Classical spins with Dzyaloshinskii–Moriya terms on the 1/5-depleted square lattice, with J₁, D₁ and J₁′

The infinite 1/5-depleted square lattice consists of the integer points (x, y) with x + 2y not divisible by 5, with metric R² = x² + y². Each site has a classical unit vector S in three dimensions, and each pair of class 1 has the energy J₁ S·S′ + D₁ n·(S×S′) and each pair of class 1′ has the energy J₁′ S·S′. For the separation (x, y) from S to S′, n is the shortest integer vector along (x, y, 0).

class | R² | example | pairs per site
1 | 1 | (1,0) to (2,0) | 1
1′ | 1 | (0,1) to (1,1) | 1/2

Bound the ground-state energy per site, E₀, for (J₁, D₁, J₁′) = (5, −6, −2), (−3, 1, 2), (5, −4, −1) and (−4, −1, 2).

Decimal bounds are rounded outwards (lower ones down, upper ones up). Gaps come from the printed bounds.

The Luttinger–Tisza method relaxes |S| = 1 on every site to ⟨|S|²⟩ = 1 on average. The energy is then a quadratic form in Fourier modes, so E₀ ≥ min λ(k), where λ is the lowest eigenvalue of Λ = ½ Σ M e^(ik·r), summed over the separations r from one sublattice to another, with M the matrix of a bond S·MS′. Here k·r = ux + vy, and the sublattices are those of (0,1), (0,2), (1,0) and (1,1). The nonzero upper entries are
Λ(1x,2x) = Λ(1y,2y) = Λ(1z,2z) = Λ(3x,4x) = Λ(3y,4y) = Λ(3z,4z) = (1/2)J₁ e^(iv)
Λ(1x,2z) = Λ(3x,4z) = −(1/2)D₁ e^(iv)
Λ(1x,3x) = Λ(1y,3y) = Λ(1z,3z) = Λ(2x,4x) = Λ(2y,4y) = Λ(2z,4z) = (1/2)J₁ e^(−iu)
Λ(1x,4x) = Λ(1y,4y) = Λ(1z,4z) = (1/2)J₁′ e^(iu)
Λ(1y,3z) = Λ(2y,4z) = −(1/2)D₁ e^(−iu)
Λ(1z,2x) = Λ(3z,4x) = (1/2)D₁ e^(iv)
Λ(1z,3y) = Λ(2z,4y) = (1/2)D₁ e^(−iu)
Λ(2x,3x) = Λ(2y,3y) = Λ(2z,3z) = (1/2)J₁′ e^(iv)

Symmetric points of the zone, with some exact eigenvalues, are:
k₁ = (0°, 0°): −J₁′/2 (×2), and ten more
k₂ = (36°, 72°): −J₁′/2, J₁′/2, and ten more
k₃ = (108°, 36°): J₁′/2 (×2), and ten more

For (5, −6, −2), the largest singular value of M is √61 in class 1 and 2 in class 1′, so term by term E₀ ≥ −√61 − (1/2)·2 ≥ −8.82.
In floating point, λ = −8, −7.5857, −7 at the symmetric points. The least found is −8.0329, at k = (23.6°, 7.9°). A grid of N steps along each reciprocal period misses at most B(2π/N)²/8, where B sums bounds on Λ's second derivatives in those phases. With B = 63/25, the grids N = 8, 64, 8192 (refined only where needed, in interval arithmetic) have the least λ = −8.0308, −8.03285, −8.03285, and so prove E₀ ≥ −8.23, −8.0359, −8.0329, in 1 s. The eigenvector there is elliptical, with axis ratio 0.39 on the first sublattice.
Noncoplanar spins with periods (2,−1), (1,2), pointing along [−1,1,−3] at (1,0); [1,1,3] at (0,1); [−1,−1,3] at (1,1); [1,−1,−3] at (0,2), have energies per site, coupling by coupling, of (−45/11, −36/11, −7/11) and E = −8. So −8.0329 ≤ E₀ ≤ −8. Relative to the size of the upper bound, the gaps were 10% (terms) and 0.41% (Luttinger–Tisza).

For (−3, 1, 2), the largest singular value of M is √10 in class 1 and 2 in class 1′, so term by term E₀ ≥ −√10 − (1/2)·2 ≥ −4.1623.
Here λ = −2.3660, −3.3425, −4.0981 at the symmetric points. The least found is −4.1101, at k = (103.2°, 26.3°). With B = 28/25, the grids N = 8, 64, 8192 have the least λ = −4.0981, −4.1101, −4.1101, and so prove E₀ ≥ −4.185, −4.1115, −4.1102, in 2 s.
Noncoplanar spins, optimized in the 36-site cell with periods (−1,3), (14,3) (directions not listed), have energies (−2.9017, −0.2174, −0.9879) and E ≤ −4.1070. So −4.1102 ≤ E₀ ≤ −4.1070. The gaps were 1.3% (terms) and 0.078% (Luttinger–Tisza).

For (5, −4, −1), the largest singular value of M is √41 in class 1 and 1 in class 1′, so term by term E₀ ≥ −√41 − (1/2)·1 ≥ −6.91.
Here λ = −6.6231, −6.3115, −5.9641 at the symmetric points. The least found is −6.6231, at k₁. With B = 49/25, the grids N = 8, 64, 8192 each have the least λ = −6.6231, and so prove E₀ ≥ −6.78, −6.6255, −6.6232, in 0.5 s.
Noncoplanar spins with periods (2,−1), (1,2), pointing along [−522,522,−1859] at (1,0); [522,522,1859] at (0,1); [−522,−522,1859] at (1,1); [522,−522,−1859] at (0,2), have energies (−4.3189, −1.9404, −0.3638) and E ≤ −6.6231. So −6.6232 ≤ E₀ ≤ −6.6231. The gaps were 4.3% (terms) and 0.0015% (Luttinger–Tisza, all from the grid and rounding).

For (−4, −1, 2), the largest singular value of M is √17 in class 1 and 2 in class 1′, so term by term E₀ ≥ −√17 − (1/2)·2 ≥ −5.1232.
Here λ = −3.2247, −4.2547, −5.0822 at the symmetric points. The least found is −5.0872, at k = (100.7°, 33.6°). With B = 33/25, the grids N = 8, 64, 8192 have the least λ = −5.0822, −5.08714, −5.08715, and so prove E₀ ≥ −5.184, −5.0888, −5.0872, in 2 s.
Noncoplanar spins, optimized in the 8-site cell with periods (3,1), (−1,3) (directions not listed), have energies (−3.9469, −0.1619, −0.9734) and E ≤ −5.0822. So −5.0872 ≤ E₀ ≤ −5.0822. The gaps were 0.81% (terms) and 0.098% (Luttinger–Tisza).